Counting the bound states of the well r²e^(−r)

In the continuum in three dimensions, H = −∇² + V(r) (ħ = 1, mass ½), with V(r) = −20r²e^(−r). For E = 0, −3 and −7, limit the number N(ℓ) of levels below E with angular momentum ℓ, and the total Σ(2ℓ + 1)N(ℓ).

Limits and their constants are rounded outwards to the digits shown (lower ones down, upper ones up), before being turned into whole counts. The tables' limits and the percentages come from the printed numbers.

In t = ln r, N(ℓ) counts the levels of −d²/dt² − q below −λ², where λ = ℓ + ½ and q = r²(E − V). At E = 0, q = 20r⁴e^(−r), which peaks at r ≈ 4.0. As q ≤ 93.78 ≤ 10.5², only ℓ ≤ 9 can count (Hardy). Each nodal interval needs its own share of ∫q₊^p dt, where q₊ = max(q, 0) (Bargmann for p = 1, otherwise Glaser–Martin–Grosse–Thirring):
∫q₊ dt = 120, times 1/2, gives N ≤ 60.00/λ
∫q₊² dt = 7875, times 3/16, gives N ≤ 1477/λ³
∫q₊⁴ dt = 399070546875/8192 ≈ 4.8715×10⁷, times 945/8192, gives N ≤ 5620000/λ⁷
Solvable wells in t, with y ∝ r^b, give both limits. Pöschl and Teller's c + Ay/(1 + y)² has ⌈(√(A + b²/4) − 2√(λ² − c))/b − ½⌉ levels. A negative count means none. Interval arithmetic proves:
(a) Aimed at ℓ = 6, y = (r/3.8)² allows q ≥ −62.69 + 600y/(1 + y)², so N ≥ ⌈11.757 − √(λ² + 62.69)⌉.
(b) Aimed at ℓ = 0, y = (r/3.5)³ allows q ≥ −5.96 + 356y/(1 + y)², so N ≥ ⌈5.809 − 2√(λ² + 5.96)/3⌉.
(c) Aimed at ℓ = 6, y = (r/3.9)³ allows q ≤ 5.2 + 364y/(1 + y)², so N ≤ ⌈5.880 − 2√(λ² − 5.2)/3⌉ for λ² > 5.2.
(d) Aimed at ℓ = 0, y = (r/3.7)³ allows q ≤ 440y/(1 + y)², so N ≤ ⌈6.510 − 2λ/3⌉.
The table has the three integral limits that depend on λ, which are to be rounded down, and the lettered ones, which are to be rounded up. Then come the range that all the limits prove, and the true N from a validated node count.
ℓ | p=1 | p=2 | p=4 | (a) | (b) | (c) | (d) | proved | N
0 | 120 | 11900 | 720000000 | 3.82 | 4.14 | none | 6.18 | 5–7 | 6
1 | 40.0 | 438 | 329000 | 3.69 | 3.89 | none | 5.51 | 4–6 | 5
2 | 24.0 | 94.6 | 9210 | 3.45 | 3.47 | 5.20 | 4.85 | 4–5 | 5
3 | 17.2 | 34.5 | 874 | 3.10 | 2.96 | 4.11 | 4.18 | 4–5 | 4
4 | 13.4 | 16.3 | 151 | 2.64 | 2.39 | 3.30 | 3.51 | 3–4 | 3
5 | 10.91 | 8.88 | 36.92 | 2.11 | 1.79 | 2.55 | 2.85 | 3 | 3
6 | 9.24 | 5.38 | 11.5 | 1.51 | 1.18 | 1.83 | 2.18 | 2 | 2
7 | 8.00 | 3.51 | 4.22 | 0.85 | 0.55 | 1.12 | 1.51 | 1–2 | 2
8 | 7.06 | 2.41 | 1.76 | 0.14 | −0.09 | 0.43 | 0.85 | 1 | 1
9 | 6.32 | 1.73 | 0.81 | −0.61 | −0.74 | −0.26 | 0.18 | 0 | 0
The total, 207, is bracketed by 5 + 12 + 20 + 28 + 27 + 33 + 26 + 15 + 17 = 183 and 7 + 18 + 25 + 35 + 36 + 33 + 26 + 30 + 17 = 227. For ℓ ≤ 9, Bargmann alone allows 1176, and all the integrals 811. Numerically, as λ rises from ½, N drops at λ ≈ 0.69, 2.67, 4.40, 6.01, 7.53 and 8.99. These have Σλ ≈ 30.29 and Σλ³ ≈ 1475, which are 50% and 99.9% of their Lieb–Thirring limits, 60.00 and 1477.

At E = −3, q = 20r⁴e^(−r) − 3r², which peaks at r ≈ 3.3 and vanishes at 0.496 and 5.19. As q ≤ 54.84 ≤ 7.5², only ℓ ≤ 6 can count. The integrals are about 51.037, 2017.9 and 4338600, so N ≤ 25.52/λ, 378.4/λ³ and 500500/λ⁷.
Morse's c + A(2y − y²) has ⌈(√A − √(λ² − c))/|b| − ½⌉ levels.
(a) Aimed at ℓ = 4, y = (r/3.3)^(5/4) allows q ≥ −47.33 + 100(2y − y²), so N ≥ ⌈7.500 − 4√(λ² + 47.33)/5⌉.
(b) Aimed at ℓ = 0, y = (r/3.5)² allows q ≥ −4.1 + 54(2y − y²), so N ≥ ⌈3.174 − √(λ² + 4.1)/2⌉.
(c) Aimed at ℓ = 4, y = (r/3.1)⁴ allows q ≤ 6.03 + 208y/(1 + y)², so N ≤ ⌈3.141 − √(λ² − 6.03)/2⌉ for λ² > 6.03.
(d) Aimed at ℓ = 0, y = (r/2.8)⁴ allows q ≤ 300y/(1 + y)², so N ≤ ⌈3.859 − λ/2⌉.
ℓ | p=1 | p=2 | p=4 | (a) | (b) | (c) | (d) | proved | N
0 | 51.1 | 3030 | 64100000 | 1.98 | 2.13 | none | 3.61 | 3–4 | 3
1 | 17.1 | 113 | 29300 | 1.86 | 1.91 | none | 3.11 | 2–4 | 3
2 | 10.3 | 24.3 | 821 | 1.64 | 1.56 | 2.91 | 2.61 | 2–3 | 2
3 | 7.30 | 8.83 | 77.8 | 1.32 | 1.15 | 1.90 | 2.11 | 2 | 2
4 | 5.68 | 4.16 | 13.4 | 0.92 | 0.70 | 1.26 | 1.61 | 1–2 | 1
5 | 4.64 | 2.28 | 3.29 | 0.45 | 0.24 | 0.69 | 1.11 | 1 | 1
6 | 3.93 | 1.38 | 1.03 | −0.08 | −0.24 | 0.14 | 0.61 | 0–1 | 0
The total, 56, is bracketed by 3 + 6 + 10 + 14 + 9 + 11 = 53 and 4 + 12 + 15 + 14 + 18 + 11 + 13 = 87.

At E = −7, q = 20r⁴e^(−r) − 7r², which peaks at r ≈ 2.6 and vanishes at 0.953 and 3.63. As q ≤ 20.57 ≤ 5.5², only ℓ ≤ 4 can count. The integrals are about 14.048, 213.58 and 65128, so N ≤ 7.024/λ, 40.05/λ³ and 7513/λ⁷.
(a) Aimed at ℓ = 0, y = (r/2.7)^(5/2) allows q ≥ −3.35 + 23(2y − y²), so N ≥ ⌈1.418 − 2√(λ² + 3.35)/5⌉.
(b) Aimed at ℓ = 3, y = (r/2.5)⁶ allows q ≤ 4.96 + 68y/(1 + y)², so N ≤ ⌈0.963 − √(λ² − 4.96)/3⌉ for λ² > 4.96.
(c) Aimed at ℓ = 0, y = (r/2.3)⁶ allows q ≤ 132y/(1 + y)², so N ≤ ⌈1.480 − λ/3⌉.
ℓ | p=1 | p=2 | p=4 | (a) | (b) | (c) | proved | N
0 | 14.1 | 321 | 962000 | 0.65 | none | 1.32 | 1–2 | 1
1 | 4.69 | 11.9 | 440 | 0.47 | none | 0.98 | 1 | 1
2 | 2.81 | 2.57 | 12.4 | 0.17 | 0.59 | 0.65 | 1 | 1
3 | 2.01 | 0.94 | 1.17 | −0.17 | 0.07 | 0.32 | 0 | 0
4 | 1.57 | 0.44 | 0.21 | −0.53 | −0.34 | −0.02 | 0 | 0
The total, 9, is bracketed by 1 + 3 + 5 = 9 and 2 + 3 + 5 = 10.